The hyperfine ground state of a donor with 17 nuclei

A spin 1/2, S₁, has H = Σ A S₁·I (model values, MHz) with 1 × ⁷⁵As (I = 3/2, A = 60), 4 × ²⁹Si (I = 1/2, A = 5), 6 × ²⁹Si (I = 1/2, A = 2) and 6 × ²⁹Si (I = 1/2, A = 1). Bound the lowest energy E₀.

Bounds are rounded outwards (lower ones down, upper ones up), term by term in the sums for δ. Errors come from the printed bounds.

E₀ is at least the sum of the minima of H's parts, and for spins a ≤ b a dot product lies between −a(b+1) and ab. Nucleus by nucleus, E₀ ≥ −60×(1/2)×(3/2 + 1) − 4×5×(1/2)×(1/2 + 1) − 6×2×(1/2)×(1/2 + 1) − 6×1×(1/2)×(1/2 + 1) = −103.5.

Call the groups' total spins S₂ to S₅. A star of bonds has no sign problem, so by Perron–Frobenius the ground state has each at its largest size, K = 3/2 for S₂, 4×1/2 = 2 for S₃, 6×1/2 = 3 for S₄ and 6×1/2 = 3 for S₅. Lieb–Mattis gives its total spin, S = |3/2 + 2 + 3 + 3 − 1/2| = 9. The collinear state gives E₀ ≤ −(1/2)×(60×3/2 + 5×2 + 2×3 + 1×3) = −54.5, and group by group E₀ ≥ −60×(1/2)×(3/2 + 1) − 5×(1/2)×(2 + 1) − 2×(1/2)×(3 + 1) − 1×(1/2)×(3 + 1) = −88.5.

Slice the couplings into nested layers, each with one coupling to a sum of spins S(…):
  55 S₁·S₂ ≥ −55×(1/2)×(3/2 + 1) = −68.75
  3 S₁·S(2,3) ≥ −3×(1/2)×(7/2 + 1) = −6.75
  S₁·S(2,3,4) ≥ −1×(1/2)×(13/2 + 1) = −3.75
  S₁·S(2,3,4,5) ≥ −1×(1/2)×(19/2 + 1) = −5.25
So E₀ ≥ −84.5.

For spin 1/2 and A > 0 the ground state has every group up and the central spin down, mixed with single flip-flops. Its energy is −ΣAK/2 − δ, where the secular equation reads δ = Σ A²K/(2ΣAK + 2δ − A). Here 2ΣAK = 218 and A²K = 60²×3/2 = 5400, 5²×2 = 50, 2²×3 = 12, 1²×3 = 3. The right side falls with δ, so upper and lower bounds alternate, starting from half the largest A:
  δ ≤ 30 gives δ ≥ 5400/218 + 50/273 + 12/276 + 3/277 ≥ 24.77 + 0.18 + 0.04 + 0.01 = 25
  δ ≥ 25 gives δ ≤ 5400/208 + 50/263 + 12/266 + 3/267 ≤ 25.97 + 0.2 + 0.05 + 0.02 = 26.24
  δ ≤ 26.24 gives δ ≥ 5400/210.48 + 50/265.48 + 12/268.48 + 3/269.48 ≥ 25.655 + 0.188 + 0.044 + 0.011 = 25.898
  δ ≥ 25.898 gives δ ≤ 5400/209.796 + 50/264.796 + 12/267.796 + 3/268.796 ≤ 25.74 + 0.189 + 0.045 + 0.012 = 25.986
So E₀ ≥ −(218/4 + 25.986) = −80.486, and E₀ ≤ −80.398.

From above, couple spins of sizes a and b to c (a ⊗ b → c), step by step. In a coupled state Sᵢ acts as gᵢS(X) (projection theorem), with g = 1 at first. Joining X to Y adds the energy G times the product S(X)·S(Y), where G = Σ A gᵢgⱼ over the bonds between them:
  Align S(3,4,5) to 8: g = 1/4 for spin 2 and 3/8 for spin 3.
  S₁ with S₂, 1/2 ⊗ 3/2 → 1: product (2 − 0.75 − 3.75)/2 = −1.25, G = 60, energy −75; g scales by (0.75 − 1.25)/2 = −1/4 and 5/4.
  S(1,2) with S(3,4,5), 1 ⊗ 8 → 9: product (90 − 2 − 72)/2 = 8, G = 5×(−1/4)×(1/4) + 2×(−1/4)×(3/8) + 1×(−1/4)×(3/8) = −19/32, energy −4.75.
So E₀ ≤ −75 − 4.75 = −79.75, with S = 9.

Diagonalizing 5 states certifies −80.468 ≤ E₀ ≤ −80.467 MHz. Measured from the upper end, and relative to the 25.967 that it gains below the collinear state, the errors are 89% for nuclei, 31% for groups, 16% for layers, 0.073% for δ's lower bound on E₀ and 2.8% for the coupled state. At total Sᶻ = 9, ⟨Sᶻ⟩ ≈ −0.302 for S₁, 1.303 for S₂, 1.999 for S₃, 3.000 for S₄ and 3.000 for S₅.